A Delsarte–Yudin test of the axes through a cyclic code of length 39 and dimension 6 over GF(3) as a ground state of 1/(r² + 2) on ℝP⁷⁷

N = 729 undirected axes in ℝ⁷⁸ act as classical particles. Two at an angle θ have the distance r = sin θ. The energy E sums 1/(r² + 2) over all 265356 pairs, and E₀ is its minimum. The candidate is the axes through the sequences of length 39 over GF(3) that obey the linear recurrence with characteristic polynomial z⁶ + 2z⁵ + 2z² + z + 1, with each symbol replaced by a vertex of an equilateral triangle centred at 0 and the whole vector normalized.

Bounds are rounded outwards (lower ones down, upper ones up). Unlike other decimals, differences from a bound (also as percentages) use its printed value.

Words that differ in w places have the inner product 1 − (1/26)w. The code is linear, and listing it gives each word's partners as 78 at w = 18, 650 at w = 27. For axes these inner products are squared.

With t = cos²θ, a pair has f(t) = 1/(3 − t). The zonal polynomials of ℝP⁷⁷ are P₁ = (78t − 1)/77, P₂ = (6560t² − 480t + 3)/6083, P₃ = (197456t³ − 34440t² + 1230t − 5)/164241, … Decimals are calculated from unrounded values, and then rounded.
t | partners n | f | P₁ | P₂ | P₃
1/676 | 650 | 676/2027 | −23/2002 | 5983/15794233 | −1.9820×10⁻⁵
16/169 | 78 | 169/491 | 83/1001 | 0.0026887 | −0.00018074
So E/N = ½ Σ n f = 121.810404. The candidate's structure factors S_k = 1 + Σ n P_k are S₁ = 0, S₂ = 1.4559, S₃ = 0.97302, so it's a 1-design. Any configuration's S_k are sums of squares, and for h = Σ c_k P_k,
2E/N = 729c₀ − h(1) + Σ n (f − h) + Σ_(k≥1) c_k S_k.
A bound needs h ≤ f and c₁, c₂, … ≥ 0.

Interpolating f at its own 1/676, 1/676, 16/169, 16/169 gives Newton coefficients 676/2027, 0.111220769, 0.0382816904, 0.0131763863, and h = 0.334776009 + 0.112443969 P₁ + 0.0364362848 P₂ + 0.0109599246 P₃. It proves E₀/N ≥ 121.7785, and misses the candidate by (c₂S₂ + c₃S₃)/2 ≈ 0.0319.

With S₁ = 0 the 728 partners have the mean t = 31/2704, so Jensen's inequality suggests a tangent nearby. At t = 1/87, f = 87/260 and f′ = 7569/67600, so the tangent is h = 0.334763883 + 0.110531975 P₁. The slack f − h = (7569/67600)(t − 1/87)²/(3 − t) is nonnegative on [0, 1). Hence E₀/N ≥ (729c₀ − h(1))/2 ≈ (729 × 0.334763883 − 15051/33800)/2, and
121.7987 ≤ E₀/N ≤ 121.8105.

These bounds differ by 0.0118, which is 25% of the 0.0481 saved over random positions. Of the slack, 10.5% comes from t = 1/676 and 89.5% from t = 16/169.